Bounds from the relative motion of a pair: 4 electrons (3 up, 1 down) in a 2D trap at coupling 5

In the 2D continuum and in oscillator units, 4 electrons (3 up, 1 down) have H = Σ (pᵢ² + rᵢ²)/2 + Σ 5/rᵢⱼ, with six pairs. Bound the lowest energy E.

Final and intermediate bounds are rounded outwards (lower ones down, upper ones up), with their coefficients rounded in the safe direction. Gaps come from the printed bounds.

1. Hall and Post's identity. Σ pᵢ² = ((Σ pᵢ)² + Σ (pᵢ − pⱼ)²)/4, and the same holds for positions. So H is the centre of mass, at 1, plus 1/2 of a sum over pairs of h = −∇² + r²/4 + 10/r. Total spin at least 1 makes at least 3·4·2/8 + 1 = 4 of the 6 pairs triplets on average, and those are odd in r. Odd levels lie higher, so that least number is the worst case.

2. The pair. If φu > 0 and Q = r(h − ε)(φu)/φ ≥ 0, then h ≥ ε at that angular momentum, by Barta's inequality. The polynomial u is the series solution of Q = 0, cut off and rounded down.
Even pairs are lowest at ℓ = 0.
ε = 5.8, φ = exp(−0.075r²): Q = −ru″ − (1 − 0.3r²)u′ + (10 − 5.5r + 0.2275r³)u.
Then u = 1 + 10r gives Q ≥ 94.5r − 52r² + 0.227r³ + 2.27r⁴ ≥ r(r − 2.731)²(12.625 + 2.27r), term by term.
ε = 6.09, φ = exp(−0.16r²): Q = −ru″ − (1 − 0.64r²)u′ + (10 − 5.45r + 0.1476r³)u.
Then u = 1 + 10r + 23.6r² gives Q ≥ 0.15r + 187.9r² − 98.27r³ + 1.476r⁴ + 3.483r⁵ ≥ r²(r − 2.93)²(21.88 + 3.483r), term by term.
ε = 6.22, φ = exp(−0.2r²): Q = −ru″ − (1 − 0.8r²)u′ + (10 − 5.42r + 0.09r³)u.
Then u = 1 + 10r + 23r² + 20r³ gives Q ≥ 2.58r + 3.8r² + 112r³ − 59.5r⁴ + 2.07r⁵ + 1.8r⁶ ≥ r³(r − 2.96)²(12.72 + 1.8r), term by term.
Odd pairs are lowest at ℓ = 1.
ε = 6.1, φ = r·exp(−0.12r²): Q = −ru″ − (3 − 0.48r²)u′ + (10 − 5.14r + 0.1924r³)u.
Then u = 1 + 3.3r gives Q ≥ 0.1 + 27.8r − 15.4r² + 0.192r³ + 0.634r⁴ ≥ r(r − 2.747)²(3.6751 + 0.634r), term by term.
ε = 6.36, φ = r·exp(−0.2r²): Q = −ru″ − (3 − 0.8r²)u′ + (10 − 4.76r + 0.09r³)u.
Then u = 1 + 3.3r + 3.5r² gives Q ≥ 0.1 + 0.24r + 21.9r² − 11.0r³ + 0.297r⁴ + 0.315r⁵ ≥ r²(r − 3.112)²(2.2575 + 0.315r), term by term.
ε = 6.48, φ = r·exp(−0.23r²): Q = −ru″ − (3 − 0.92r²)u′ + (10 − 4.64r + 0.0384r³)u.
Then u = 1 + 3.33r + 3.58r² + 1.56r³ gives Q ≥ 0.01 + 0.02r + 0.0124r² + 5.614r³ − 2.805r⁴ + 0.1374r⁵ + 0.05990r⁶ ≥ r³(r − 3.26)²(0.5279 + 0.05990r), term by term.
The first polynomials give E ≥ 1 + 5.8 + 2·6.1 = 19, and the last E ≥ 1 + 6.22 + 2·6.48 = 20.18.

3. A trial state. Fill the unit oscillator's orbitals, labelled by right and left circular quanta: (0,0) (1,0) (0,1) for spin up; (0,0) for spin down. The pair distribution follows from the form factors ⟨a|e^(ik·r)|b⟩, quoted without e^(−x/2), where x = k²/2. Each mode contributes the Laguerre polynomial Lₙ(y) on the diagonal, and the squared modulus (m!/n!)y^(n−m)[Lₘ^(n−m)(y)]² between m < n quanta, with y = x/2. The squared form factors between different orbitals are x/2 for (0,0)(1,0), (0,0)(0,1); x²/4 for (1,0)(0,1).
The diagonal form factors sum to 4 − x, whose square is 16 − 8x + x².
Exchange removes the sum of all squared moduli, 3 + x² (spin up) and 1 (spin down).
Halving the rest, Σ⟨e^(ik·rᵢⱼ)⟩ = (6 − 4x)e^(−x). By Fourier transformation, xʲe^(−x) adds to ⟨rˢ⟩ the Gaussian's value times (−s/2)(1 − s/2)…(j − 1 − s/2).
In Σ⟨1/rᵢⱼ⟩ the powers of x count as 1, 1/2 times √(π/2), which gives (6 − 2)·√(π/2) ≤ 5.0133.
No particle can lose a quantum, so the centre of mass is in its ground state, and the relative motion has the oscillator energy 2 + 3 = 5, half of it kinetic.

4. The upper bound. Stretching only the relative coordinates by t gives ⟨H⟩ ≤ 1 + 5/(2t²) + 5t²/2 + 25.067/t. At t = 1.8, E ≤ 23.80.

Result: 20.18 ≤ E ≤ 23.80. Relative to the trial energy's rise above the free level, 23.80 − 6 = 17.8, the gaps are 27.0% (first polynomial) and 20.3% (last polynomial). The pair's numerical solution, which guided each ε, would raise 20.18 to 20.44 (uncertified).

Second case. 4 electrons (3 up, 1 down) have H = Σ (pᵢ² + rᵢ²)/2 + Σ 15/(2rᵢⱼ), with six pairs.

1. Hall and Post's identity. Σ pᵢ² = ((Σ pᵢ)² + Σ (pᵢ − pⱼ)²)/4, and the same holds for positions. So H is the centre of mass, at 1, plus 1/2 of a sum over pairs of h = −∇² + r²/4 + 15/r. Total spin at least 1 makes at least 3·4·2/8 + 1 = 4 of the 6 pairs triplets on average, and those are odd in r.

2. The pair.
Even pairs are lowest at ℓ = 0.
ε = 7.5, φ = exp(−0.075r²): Q = −ru″ − (1 − 0.3r²)u′ + (15 − 7.2r + 0.2275r³)u.
Then u = 1 + 15r gives Q ≥ 217.8r − 103.5r² + 0.2275r³ + 3.412r⁴ ≥ r(r − 3.16)²(21.79 + 3.412r), term by term.
ε = 7.7, φ = exp(−0.13r²): Q = −ru″ − (1 − 0.52r²)u′ + (15 − 7.18r + 0.1824r³)u.
Then u = 1 + 15r + 54.4r² gives Q ≥ 0.22r + 716.1r² − 333.9r³ + 2.736r⁴ + 9.922r⁵ ≥ r²(r − 3.259)²(67.407 + 9.922r), term by term.
ε = 7.97, φ = exp(−0.2r²): Q = −ru″ − (1 − 0.8r²)u′ + (15 − 7.17r + 0.09r³)u.
Then u = 1 + 15r + 54.4r² + 80.0r³ + 56.0r⁴ gives Q ≥ 0.23r + 0.45r² + 1.082r³ + 459.7r⁴ − 217.5r⁵ + 7.2r⁶ + 5.04r⁷ ≥ r⁴(r − 3.35)²(40.96 + 5.04r), term by term.
Odd pairs are lowest at ℓ = 1.
ε = 7.8, φ = r·exp(−0.13r²): Q = −ru″ − (3 − 0.52r²)u′ + (15 − 6.76r + 0.1824r³)u.
Then u = 1 + 5r gives Q ≥ 68.24r − 31.2r² + 0.1824r³ + 0.912r⁴ ≥ r(r − 3.311)²(6.2216 + 0.912r), term by term.
ε = 8.04, φ = r·exp(−0.19r²): Q = −ru″ − (3 − 0.76r²)u′ + (15 − 6.52r + 0.1056r³)u.
Then u = 1 + 5r + 8.5r² + 6.5r³ gives Q ≥ 0.48r + 1.2r² + 55.1r³ − 27.1r⁴ + 0.897r⁵ + 0.686r⁶ ≥ r³(r − 3.22)²(5.314 + 0.686r), term by term.
ε = 8.15, φ = r·exp(−0.22r²): Q = −ru″ − (3 − 0.88r²)u′ + (15 − 6.39r + 0.0564r³)u.
Then u = 1 + 5r + 8.57r² + 6.73r³ + 2.55r⁴ gives Q ≥ 0.05r + 0.05r² + 0.1273r³ + 13.29r⁴ − 6.836r⁵ + 0.3795r⁶ + 0.1438r⁷ ≥ r⁴(r − 3.198)²(1.2992 + 0.1438r), term by term.
The first polynomials give E ≥ 1 + 7.5 + 2·7.8 = 24.1, and the last E ≥ 1 + 7.97 + 2·8.15 = 25.27.

3. A trial state. As in the last case.

4. The upper bound. Stretching only the relative coordinates by t gives ⟨H⟩ ≤ 1 + 5/(2t²) + 5t²/2 + 37.600/t. At t = 2, E ≤ 30.43.

Result: 25.27 ≤ E ≤ 30.43. Relative to the trial energy's rise above the free level, 30.43 − 6 = 24.43, the gaps are 25.9% (first polynomial) and 21.1% (last polynomial). The pair's numerical solution would raise 25.27 to 25.52 (uncertified).

Third case. 4 electrons (3 up, 1 down) have H = Σ (pᵢ² + rᵢ²)/2 + Σ 10/rᵢⱼ, with six pairs.

1. Hall and Post's identity. Σ pᵢ² = ((Σ pᵢ)² + Σ (pᵢ − pⱼ)²)/4, and the same holds for positions. So H is the centre of mass, at 1, plus 1/2 of a sum over pairs of h = −∇² + r²/4 + 20/r. Total spin at least 1 makes at least 3·4·2/8 + 1 = 4 of the 6 pairs triplets on average, and those are odd in r.

2. The pair.
Even pairs are lowest at ℓ = 0.
ε = 8.9, φ = exp(−0.05r²): Q = −ru″ − (1 − 0.2r²)u′ + (20 − 8.7r + 0.24r³)u.
Then u = 1 + 20r gives Q ≥ 391r − 170r² + 0.24r³ + 4.8r⁴ ≥ r(r − 3.42)²(33.07 + 4.8r), term by term.
ε = 9.2, φ = exp(−0.13r²): Q = −ru″ − (1 − 0.52r²)u′ + (20 − 8.68r + 0.1824r³)u.
Then u = 1 + 20r + 97r² + 190r³ gives Q ≥ 3.32r + 66.8r² + 3050r³ − 1350r⁴ + 17.6r⁵ + 34.6r⁶ ≥ r³(r − 3.441)²(255.71 + 34.6r), term by term.
ε = 9.42, φ = exp(−0.175r²): Q = −ru″ − (1 − 0.7r²)u′ + (20 − 8.72r + 0.1275r³)u.
Then u = 1 + 20r + 97.8r² + 199r³ + 204r⁴ gives Q ≥ 0.08r + 4.6r² + 0.2315r³ + 2765r⁴ − 1196r⁵ + 25.37r⁶ + 26.01r⁷ ≥ r⁴(r − 3.604)²(212.85 + 26.01r), term by term.
Odd pairs are lowest at ℓ = 1.
ε = 9.2, φ = r·exp(−0.11r²): Q = −ru″ − (3 − 0.44r²)u′ + (20 − 8.32r + 0.2016r³)u.
Then u = 1 + 6.6r gives Q ≥ 0.2 + 123r − 52.1r² + 0.201r³ + 1.33r⁴ ≥ r(r − 3.564)²(9.6812 + 1.33r), term by term.
ε = 9.44, φ = r·exp(−0.17r²): Q = −ru″ − (3 − 0.68r²)u′ + (20 − 8.08r + 0.1344r³)u.
Then u = 1 + 6.6r + 15r² + 16r³ gives Q ≥ 0.2 + 3.92r + 11.1r² + 219r³ − 95.8r⁴ + 2.01r⁵ + 2.15r⁶ ≥ r³(r − 3.555)²(17.296 + 2.15r), term by term.
ε = 9.60, φ = r·exp(−0.2r²): Q = −ru″ − (3 − 0.8r²)u′ + (20 − 8r + 0.09r³)u.
Then u = 1 + 6.66r + 15.6r² + 17.6r³ + 10.5r⁴ gives Q ≥ 0.02 + 0.4r + 0.048r² + 0.25r³ + 112.0r⁴ − 49.00r⁵ + 1.584r⁶ + 0.945r⁷ ≥ r⁴(r − 3.637)²(8.4579 + 0.945r), term by term.
The first polynomials give E ≥ 1 + 8.9 + 2·9.2 = 28.3, and the last E ≥ 1 + 9.42 + 2·9.60 = 29.62.

3. A trial state. As in the last case.

4. The upper bound. Stretching only the relative coordinates by t gives ⟨H⟩ ≤ 1 + 5/(2t²) + 5t²/2 + 50.133/t. At t = 2.2, E ≤ 36.41.

Result: 29.62 ≤ E ≤ 36.41. Relative to the trial energy's rise above the free level, 36.41 − 6 = 30.41, the gaps are 26.7% (first polynomial) and 22.3% (last polynomial). The pair's numerical solution would raise 29.62 to 30.08 (uncertified).